The order of the low levels of HeH₅⁵⁺ (2 × 3 ladder, R = 2 bohr)

Two electrons move in the continuum around fixed nuclei: H(1), He and H(2) are one row of a square grid of spacing R, and H(3), H(4) and H(5) lie beside them in that order, where R = 2. In atomic units Ĥ = h₁ + h₂ + 1/r₁₂, with h = −∇²/2 − 1/r_H(1) − 2/r_He − 1/r_H(2) − 1/r_H(3) − 1/r_H(4) − 1/r_H(5). Energies omit the nuclear repulsion, 4·1/2 + 3·2/2 + 2·1/2.828 + 2·2/2.828 + 2·1/4 + 2·1/4.472 ≈ 8.069. The point group is C2v, with H(1) at (0, −2.00, −0.86), He at (0, 0, −0.86), H(3) at (0, −2.00, 1.14) and H(4) at (0, 0, 1.14) and the others placed by symmetry. Levels are numbered 1¹A₁, 2¹A₁, … in each sector. How much of their order can be proved?

Bounds are rounded outwards (lower ones down, upper ones up). Gaps come from the printed numbers.

The states of h below −1.06 are counted by the eigenvalues above 1 of its Birman–Schwinger kernel. Expanding that in 1710 Sturmians, with a bound on the rest, shows that eigenvalue number 31 is at most 0.974, so there are only 30: 13×a₁ + 8×b₂ + 6×b₁ + 3×a₂. Gaussian orbitals |i⟩ approximate those, and 3×a₁ + a₂ + b₂ + b₁ more allow for correlation. Bounds on their residuals prove h ≥ Σ eᵢ|i⟩⟨i| − 1.06(1 − P), where P projects on all 36. These are the main ones used below, with their radius about the centre of charge, their mean inverse distance from each kind of centre (which shows where they sit) and their e:

orbital | √⟨r²⟩ | ⟨1/r_H(1)⟩ | ⟨1/r_He⟩ | ⟨1/r_H(3)⟩ | ⟨1/r_H(4)⟩ | e
1a₁ | 1.16 | 0.50 | 1.94 | 0.37 | 0.54 | −4.243
2a₁ | 1.67 | 0.40 | 0.69 | 0.54 | 1.05 | −3.110
1b₂ | 2.04 | 0.63 | 0.57 | 0.51 | 0.48 | −2.970
3a₁ | 2.28 | 0.69 | 0.55 | 0.43 | 0.55 | −2.607
1b₁ | 1.9 | 0.42 | 0.65 | 0.37 | 0.51 | −2.411
2b₂ | 2.4 | 0.50 | 0.47 | 0.62 | 0.48 | −2.368
4a₁ | 2.5 | 0.42 | 0.55 | 0.64 | 0.52 | −2.102
5a₁ | 2.4 | 0.40 | 0.60 | 0.37 | 0.56 | −2.059
1a₂ | 2.6 | 0.41 | 0.43 | 0.38 | 0.40 | −1.869

Without repulsion a configuration has its bare energy, the sum of its e. A state with an electron outside P is only known to lie above −4.243 − 1.06 = −5.303, a ceiling on every bound from these orbitals. Bazley's projection restores part of the repulsion: by Cauchy–Schwarz, 1/r₁₂ is at least the operator that is (Q r₁₂ Q)⁻¹ on a set Q of configurations and 0 elsewhere, so that replacement lowers every level. Here Q holds all 1296 products, and the true Ĥ in the same space gives upper bounds (160 s). Each gap is relative to the level's distance below the one-electron ion at −4.240.

level | leading configuration (uncertified) | its bare energy | lower | upper | gap
1¹A₁ | (1a₁)² 88% | −4.243 − 4.243 = −8.486 | −7.515 | −7.439 | 2.4%
1³A₁ | 1a₁ 2a₁ 98% | −4.243 − 3.110 = −7.353 | −6.872 | −6.858 | 0.53%
1³B₂ | 1a₁ 1b₂ 97% | −4.243 − 2.970 = −7.213 | −6.739 | −6.725 | 0.56%
2¹A₁ | 1a₁ 2a₁ 85% | −4.243 − 3.110 = −7.353 | −6.738 | −6.684 | 2.2%
1¹B₂ | 1a₁ 1b₂ 94% | −4.243 − 2.970 = −7.213 | −6.685 | −6.661 | 0.99%
2³A₁ | 1a₁ 3a₁ 98% | −4.243 − 2.607 = −6.850 | −6.399 | −6.378 | 0.98%
3¹A₁ | 1a₁ 3a₁ 92% | −4.243 − 2.607 = −6.850 | −6.363 | −6.328 | 1.7%
2³B₂ | 1a₁ 2b₂ 97% | −4.243 − 2.368 = −6.611 | −6.195 | −6.174 | 1.1%
2¹B₂ | 1a₁ 2b₂ 92% | −4.243 − 2.368 = −6.611 | −6.175 | −6.143 | 1.7%
1³B₁ | 1a₁ 1b₁ 96% | −4.243 − 2.411 = −6.654 | −6.145 | −6.122 | 1.2%
1¹B₁ | 1a₁ 1b₁ 90% | −4.243 − 2.411 = −6.654 | −6.092 | −6.052 | 2.2%
3³A₁ | 1a₁ 4a₁ 90% | −4.243 − 2.102 = −6.345 | −5.943 | −5.921 | 1.3%
4¹A₁ | 1a₁ 4a₁ 73% | −4.243 − 2.102 = −6.345 | −5.896 | −5.850 | 2.9%
4³A₁ | 1a₁ 5a₁ 87% | −4.243 − 2.059 = −6.302 | −5.833 | −5.815 | 1.1%
5¹A₁ | 1a₁ 5a₁ 73% | −4.243 − 2.059 = −6.302 | −5.790 | −5.755 | 2.3%
1³A₂ | 1a₁ 1a₂ 97% | −4.243 − 1.869 = −6.112 | −5.717 | −5.704 | 0.89%
1¹A₂ | 1a₁ 1a₂ 96% | −4.243 − 1.869 = −6.112 | −5.714 | −5.700 | 0.96%
3³B₂ | 2a₁ 1b₂ 92% | −3.110 − 2.970 = −6.080 | −5.687 | −5.675 | 0.84%

The same calculation puts every other level at −5.667 or above, so exactly 9·1 + 9·3 = 36 states lie lower, counting each level's spin and spatial degeneracy. The proved order is 1¹A₁ < 1³A₁ < {1³B₂, 2¹A₁, 1¹B₂} < 2³A₁ < 3¹A₁ < {2³B₂, 2¹B₂, 1³B₁} < 1¹B₁ < 3³A₁ < 4¹A₁ < 4³A₁ < 5¹A₁ < {1³A₂, 1¹A₂} < 3³B₂, with chains of overlapping enclosures in braces. Within braces, 1³B₂ lies below 1¹B₂; 2³B₂ lies below 1³B₁. Repulsion puts 2¹B₂ below 1¹B₁, although 1a₁ 2b₂ starts 0.043 above 1a₁ 1b₁.

Separate Temple–Lehmann bounds with correlated Gaussians narrow 1¹A₁ to [−7.447947, −7.447822], 1³A₁ to [−6.860246, −6.859896], 1³B₂ to [−6.726895, −6.726497], 2¹A₁ to [−6.69288, −6.69221] and 3¹A₁ to [−6.3358, −6.3343]. That sharpens the order to 1¹A₁ < 1³A₁ < 1³B₂ < 2¹A₁ < 1¹B₂ < 2³A₁ < 3¹A₁ < {2³B₂, 2¹B₂, 1³B₁} < 1¹B₁ < 3³A₁ < 4¹A₁ < 4³A₁ < 5¹A₁ < {1³A₂, 1¹A₂} < 3³B₂. Within braces, 2³B₂ lies below 1³B₁.

Where one configuration makes up at least half of both a triplet and a singlet of the same symmetry, the best of these enclosures test Hund's rule. The means are those of the pure configuration in each spin:

configuration | levels | ⟨r₁₂⟩ | ⟨1/r₁₂⟩ | singlet − triplet | lower level
1a₁ 2a₁ | 1³A₁, 2¹A₁ | 2.23, 2.00 | 0.509, 0.690 | [0.167016, 0.168036] | triplet
1a₁ 1b₂ | 1³B₂, 1¹B₂ | 2.26, 2.04 | 0.508, 0.609 | [0.041497, 0.065895] | triplet
1a₁ 3a₁ | 2³A₁, 3¹A₁ | 2.34, 2.28 | 0.481, 0.554 | [0.0422, 0.0647] | triplet
1a₁ 2b₂ | 2³B₂, 2¹B₂ | 2.60, 2.56 | 0.441, 0.480 | [−0.001, 0.052] | undecided
1a₁ 1b₁ | 1³B₁, 1¹B₁ | 2.09, 1.89 | 0.561, 0.679 | [0.030, 0.093] | triplet
1a₁ 4a₁ | 3³A₁, 4¹A₁ | 2.76, 2.71 | 0.436, 0.523 | [0.025, 0.093] | triplet
1a₁ 5a₁ | 4³A₁, 5¹A₁ | 2.34, 2.25 | 0.508, 0.599 | [0.025, 0.078] | triplet
1a₁ 1a₂ | 1³A₂, 1¹A₂ | 2.67, 2.66 | 0.425, 0.439 | [−0.010, 0.017] | undecided